Bounds without integrals for an oscillator with a non-polynomial term on the half-line

(a) A particle on the half-line x > 0, with ψ(0) = 0, has H = −d²/dx² + V with V = x²/4 + 1/(1 + x²) (ħ²/2m = 1). E₀ is its lowest energy. Enclose E₀ between the extremes of local energies.
(b) As in (a), with V = x²/4 + 2/(1 + x²).
(c) As in (a), with V = x²/4 + 4/(1 + x²).

Bounds are rounded outwards (lower ones down, upper ones up). Gaps and percentages come from the rounded numbers as printed.

(a) Writing ψ = xf(x) makes f a radial function in 3 dimensions, with ∇²f = f″ + 2f′/x and weight x². Put y = 1/(1 + x²) ∈ (0, 1], so that y′ = −2xy², x² = 1/y − 1 and V = 1/(4y) − 1/4 + y.

The positive function φ = exp(−∫W dx) has the local energy U = Hφ/φ = V + div W − W², where div W = W′ + 2W/x. Barta's inequality gives E₀ ≥ inf U. If φ has finite energy, its energy is an average of U, so E₀ ≤ sup U too.

With W = x(a + by), U = (1/4 − a²)/y + a² − 2ab + 3a − 1/4 + (2ab − b² + b + 1)y + (b² + 2b)y², and inf U is largest near a = 0.484 and b = −0.213. For W = x(49/100 − 11y/50),
  div W = 147/100 − 11y/50 − 11y²/25 and W² = 2401/(10000y) − 4557/10000 + 33y/125 − 121y²/2500
  U = 99/(10000y) + 16757/10000 + 129y/250 − 979y²/2500
  y(U − 181/100) = 99/10000 − 1343y/10000 + 129y²/250 − 979y³/2500 = (1 − y)[(979/2500)(y − 311/1958)² + 1/48950] ≥ 0
so E₀ ≥ 181/100 = 1.81.

The same form can make sup U small instead. For W = x(1/2 − 3y/10),
  div W = 3/2 − 3y/10 − 3y²/5 and W² = 1/(4y) − 11/20 + 39y/100 − 9y²/100
  U = 9/5 + 31y/100 − 51y²/100
  739/400 − U = 19/400 − 31y/100 + 51y²/100 = (51/100)(y − 31/102)² + 1/2550 ≥ 0
so E₀ ≤ 739/400 < 1.848. Here W → ∞ as x → ∞, so φ decays.

So 1.810 ≤ E₀ ≤ 1.848, a gap of 3.5% of the zero-point energy (1.08). Numerically (uncertified) E₀ ≈ 1.8300. On the same scale the lower bound misses it by 1.9%, and the upper by 1.7%.

(b) Put y = 1/(1 + x²) ∈ (0, 1], so that y′ = −2xy², x² = 1/y − 1 and V = 1/(4y) − 1/4 + 2y.

With W = x(a + by), U = (1/4 − a²)/y + a² − 2ab + 3a − 1/4 + (2ab − b² + b + 2)y + (b² + 2b)y², and inf U is largest near a = 0.475 and b = −0.441. For W = x(7/15 − 13y/30),
  div W = 7/5 − 13y/30 − 13y²/15 and W² = 49/(225y) − 28/45 + 533y/900 − 169y²/900
  U = 29/(900y) + 319/180 + 877y/900 − 611y²/900
  y(U − 21/10) = 29/900 − 59y/180 + 877y²/900 − 611y³/900 = (1 − y)[(611/900)(y − 133/611)² + 1/18330] ≥ 0
so E₀ ≥ 21/10 = 2.1.

The same form can make sup U small instead. For W = x(1/2 − 3y/5),
  div W = 3/2 − 3y/5 − 6y²/5 and W² = 1/(4y) − 17/20 + 24y/25 − 9y²/25
  U = 21/10 + 11y/25 − 21y²/25
  54/25 − U = 3/50 − 11y/25 + 21y²/25 = (21/25)(y − 11/42)² + 1/420 ≥ 0
so E₀ ≤ 54/25 = 2.16. Here W → ∞ as x → ∞, so φ decays.

So 2.100 ≤ E₀ ≤ 2.160, a gap of 6.2% of the zero-point energy (0.968). Numerically (uncertified) E₀ ≈ 2.1322. On the same scale the lower bound misses it by 3.3%, and the upper by 2.9%.

(c) Put y = 1/(1 + x²) ∈ (0, 1], so that y′ = −2xy², x² = 1/y − 1 and V = 1/(4y) − 1/4 + 4y.

With W = x(a + by), U = (1/4 − a²)/y + a² − 2ab + 3a − 1/4 + (2ab − b² + b + 4)y + (b² + 2b)y², and inf U is largest near a = 0.473 and b = −0.932. For W = x(12/25 − 47y/50),
  div W = 36/25 − 47y/50 − 47y²/25 and W² = 144/(625y) − 708/625 + 893y/500 − 2209y²/2500
  U = 49/(2500y) + 5807/2500 + 637y/500 − 2491y²/2500
  y(U − 131/50) = 49/2500 − 743y/2500 + 637y²/500 − 2491y³/2500 = (1 − y)[(2491/2500)(y − 347/2491)² + 33/124550] ≥ 0
so E₀ ≥ 131/50 = 2.62.

The same form can make sup U small instead. For W = x(1/2 − 9y/8),
  div W = 3/2 − 9y/8 − 9y²/4 and W² = 1/(4y) − 11/8 + 153y/64 − 81y²/64
  U = 21/8 + 31y/64 − 63y²/64
  1375/512 − U = 31/512 − 31y/64 + 63y²/64 = (31/32)(y − 1/4)² + y²/64 ≥ 0
so E₀ ≤ 1375/512 < 2.686. Here W → ∞ as x → ∞, so φ decays.

So 2.620 ≤ E₀ ≤ 2.686, a gap of 7.2% of the zero-point energy (0.913). Numerically (uncertified) E₀ ≈ 2.6625. On the same scale the lower bound misses it by 4.7%, and the upper by 2.6%.